Delsarte–Yudin and Cohn–Woo three-point bounds for 5 axes on ℝP² with the image-screened repulsion 1/r − 1/√(r² + 1)

N = 5 undirected axes in ℝ³ act as classical particles. Two at an angle θ have the distance r = sin θ. The energy E sums 1/r − 1/√(r² + 1) over all 10 pairs, and E₀ is its minimum.

Bounds are rounded outwards (lower ones down, upper ones up). The percentages that pairs and triples leave or close come from the printed bounds.

Write 1/r − 1/√(r² + 1) as f(t), with t = cos²θ. The zonal polynomials of ℝP² are P₁ = (3t − 1)/2, P₂ = (35t² − 30t + 3)/8, P₃ = (231t³ − 315t² + 105t − 5)/16, P₄ = (6435t⁴ − 12012t³ + 6930t² − 1260t + 35)/128, … By the addition theorem, each structure factor S_k = 1 + (2/5) Σ_pairs P_k(t) is a sum of squares. For h = Σ c_k P_k,
E = 12.5 c₀ − 2.5 h(1) + Σ_pairs (f − h) + 2.5 Σ_(k≥1) c_k S_k,
so E₀ ≥ 12.5 c₀ − 2.5 h(1) if h ≤ f and c₁, c₂, … ≥ 0.

Where should h touch f? The uniform moments are ⟨t^j⟩ = 1/3, 1/5, … If S₁ to S_m vanished, a particle's 4 partners would have Σ t^j = 5⟨t^j⟩ − 1 = 2/3, 0, … up to j = m. Rule m, the Gauss or Radau quadrature for these sums, puts w partners at each root t of a polynomial. As f's derivatives are nonnegative, its Hermite interpolant there is an h ≤ f. Each has c_k ≥ 0, and proves E₀ ≥ 2.5 Σ w f. The last column is the rule's own 1 + Σ w P_(m+1)(t), which no real configuration can make negative. All entries are calculated from the unrounded t and w.
m | polynomial | t (w) | f(t) | lower bound | S_(m+1)
1 | 6t − 1 | 1/6 (4) | 0.3569 | 3.5689 | 0.49
At m = 2, the rule has a root outside (0, 1). Rule 1 has S₃ = 2.2, S₄ = −0.036, S₅ = 1.3, S₆ = 1.5, S₇ = 0.14. Imposing S_k ≥ 0 up to k = 12 gives 3.5703.

The tangent at t = 0.2 is, to 5 decimals,
h = 0.37268 + 0.49173(t − 0.2)
= 0.27433 + 0.49173t
= 0.43824 + 0.32782 P₁.
Here f − h = (t − 0.2)² f⁽²⁾(ξ)/2 ≥ 0, h(1) = 0.76606 and E₀ ≥ 3.562.

Rule 1 needs equiangular axes with Σ_z (x·z)(z·y) = (5/3) x·y. Among the 3 triangles on a pair, positive minus negative products of cosines would number (−1/3)/√t = −0.8165, so 1.0918 would be positive, which isn't an integer. About one particle, each of its partners would see others at azimuthal cosines 0.29 (×1.092), −0.69 (×1.908), so (from the unrounded values) their structure factors on S¹ would start 0, 0, 1.6, −0.48, 3.26, 1.48, first negative at k = 4.

For three distinct particles x, y, z let u = x·y, v = x·z, p = y·z − uv and q = (1 − u²)(1 − v²). The zonal polynomials of the azimuths about x become Q₀ = 1, Q₁ = p, Q₂ = 2p² − q, Q₃ = 4p³ − 3pq, Q₄ = 8p⁴ − 8p²q + q², Q₅ = 16p⁵ − 20p³q + 5pq², … Averaged over triples, for i, j of the parity of k, M_k[i, j] = 3⟨u^i v^j Q_k⟩ + ⟨u^(i+j) (1 − u²)^k⟩ is positive semidefinite, by the same addition theorem, and the Gram determinant requires q ≥ p². A semidefinite program adds this up to total degree D, and interval arithmetic verifies its bound.
D | moments | nearest shells t (w) with w > 0.06, uncertified | lower bound | seconds
8 | 14 | 0 (0.3), 0.18 (3.6), 0.36 (0.1) | 3.5883 | 0.1
12 | 33 | 0 (0.2), 0.11 (0.8), 0.19 (2.9), 0.36 (0.1) | 3.5943 | 0.2
16 | 63 | 0.01 (0.4), 0.18 (3.5), 0.31 (0.2) | 3.5958 | 0.6
20 | 107 | 0.0003 (0.3), 0.05 (0.1), 0.17 (2.6), 0.23 (0.9), 0.32 (0.1) | 3.5962 | 8.4
At D = 16 the partners aren't all resolved into sharp shells. Each t is a group's mean, and the rms spread about the means is 0.03.

The best of 1000 numerical descents has, numerically, the point group D5d and the same distances around every particle. Its pairs lie at t = 0.083 (×5), 0.258 (×5), where f = 0.3220, 0.4033 (at the unrounded t). Its verified energy gives 3.5962 ≤ E₀ ≤ 3.6266. Pairs alone leave 1.6% of the upper bound. Triples close 32.0% of that at D = 8, 42.6% at D = 12, 45.3% at D = 16 and 46.0% at D = 20, leaving 0.84%.

At D = 8 the gain over pairs (uncertified) falls to 34% without M₁, under 1% without M₂ and under 1% without M₄. It stays above 95% without any one of q ≥ p², M₀ and M₃. At D = 20, S₁ to S₅ are 0.0099, 0.54, 2.0, 0.31, 0.97 in the relaxed optimum and 0.023, 0.59, 1.8, 0.46, 1.1 in the trial. On the trial, the certificate's slack comes from M₄ (56%), penalized triangles (24%), M₇ (10%) and smaller terms (10%). No pair's slack can exceed the gap, so interval bounds on it show that a ground state has every r ≥ 0.28.